The mixture A₁₀B₂ in a two-dimensional trap, with Gaussian forces

Ten bosons A of mass 2 and two bosons B of mass 3 move in ℝ², each with p²/2m + ½mx² (ħ = ω = 1). A pair at distance r has V = 0.4 exp(−r²) for AA, V = 0.8 exp(−r²) for AB and V = −0.4 exp(−r²) for BB. E is the ground-state energy.

Bounds, including those on the pairs' levels, are rounded outwards (lower ones down, upper ones up). The gap and percentages come from the printed numbers.

The total mass is 20 + 6 = 26. Post's identity makes H − 1 a sum of pair terms ½wp² + ½kr² + V, with k = mm′/26 and w = (m + m′)²/(26mm′). Bazley's projection certifies their levels.
pair | number | k | w | √(wk) | first order | level ≥
AA | 45 | 2/13 | 2/13 | 0.1538 | 0.1538 + 0.2000 | 0.3128
AB | 20 | 3/13 | 25/156 | 0.1923 | 0.1923 + 0.4364 | 0.4965
BB | 1 | 9/26 | 2/13 | 0.2308 | 0.2308 − 0.2400 | −0.0279
So E ≥ 1 + 45 × 0.3128 + 20 × 0.4965 − 0.0279 = 24.9781.

The internal kinetic energy of A₁₀ and B₂ can be reshared, since any normalized mix of pᵢ − P/N, pⱼ − P′/N′ and two species' relative momentum is conjugate to r, with P and P′ their total momenta. A share s from N bosons of total mass M gives like pairs w = 4s/M, and n unlike pairs √w = Σ√(s(N − 1)²/Mn) + √((M + M′)²/26MM′n). A gives 0.75 (was 10/13) to AA and 0.25 (was 3/13) to AB; B gives 0.47 (was 10/13) to AB and 0.53 (was 3/13) to BB (0.33 s to optimize).
pair | w, rounded down | √(wk) | first order | level ≥
AA | 0.75 × 1/5 ≥ 0.15000 | 0.1519 | 0.1519 + 0.2013 | 0.3115
AB | [√(0.25 × 81/400) + √(0.47 × 1/120) + √(13/1200)]² ≥ 0.15340 | 0.1881 | 0.1881 + 0.4407 | 0.4937
BB | 0.53 × 2/3 ≥ 0.35333 | 0.3497 | 0.3497 − 0.1990 | 0.1354
Now E ≥ 1 + 45 × 0.3115 + 20 × 0.4937 + 0.1354 = 25.0269.

From above take exp(−½Σar²), with a = 0.094 for AA, 0.072 for AB and 0.63 for BB. A pair has ⟨r²⟩ = R and ⟨exp(−r²)⟩ = (1 + R)^(−1), where R is its resistance in a network of conductances a. Modes within A have stiffness 10 × 0.094 + 2 × 0.072 = 1.084 and within B have stiffness 10 × 0.072 + 2 × 0.63 = 1.98. Energies are rounded up.
pair | R | (1/2)a(1/m + 1/m′) | (1/2)kR | ⟨V⟩ | all such pairs
AA | 2/1.084 ≈ 1.845 | 0.0470 | 0.1420 | 0.1406 | 14.8320
AB | (9/10)/1.084 + (1/2)/1.98 + 1/1.440 ≈ 1.777 | 0.0300 | 0.2051 | 0.2881 | 10.4640
BB | 2/1.98 ≈ 1.0101 | 0.2100 | 0.1749 | −0.1989 | 0.1860
With the centre of mass, E ≤ 26.4820.

So 25.0269 ≤ E ≤ 26.4820. The gap 1.4551 is 12% of the trial state's Σ|⟨V⟩| = 12.3, and resharing closed 3% of Post's. Gaussians of the unrounded widths overshoot the reshared levels by totals of 0.5288 for AA, 0.8531 for AB and 0.0155 for BB, leaving 0.0577 for the trial state's extra kinetic energy and rounding. Repulsion wins, as E is above the free 12.

Changing only AB gives:
V for AB | A's share to AB | Post | reshared | upper
−0.8 exp(−r²) | 0.73 | 8.514 | 9.989 | 11.268
0.4 exp(−r²) | 0.22 | 22.608 | 22.663 | 23.326
1.6 exp(−r²) | 0.37 | 27.410 | 27.508 | 31.402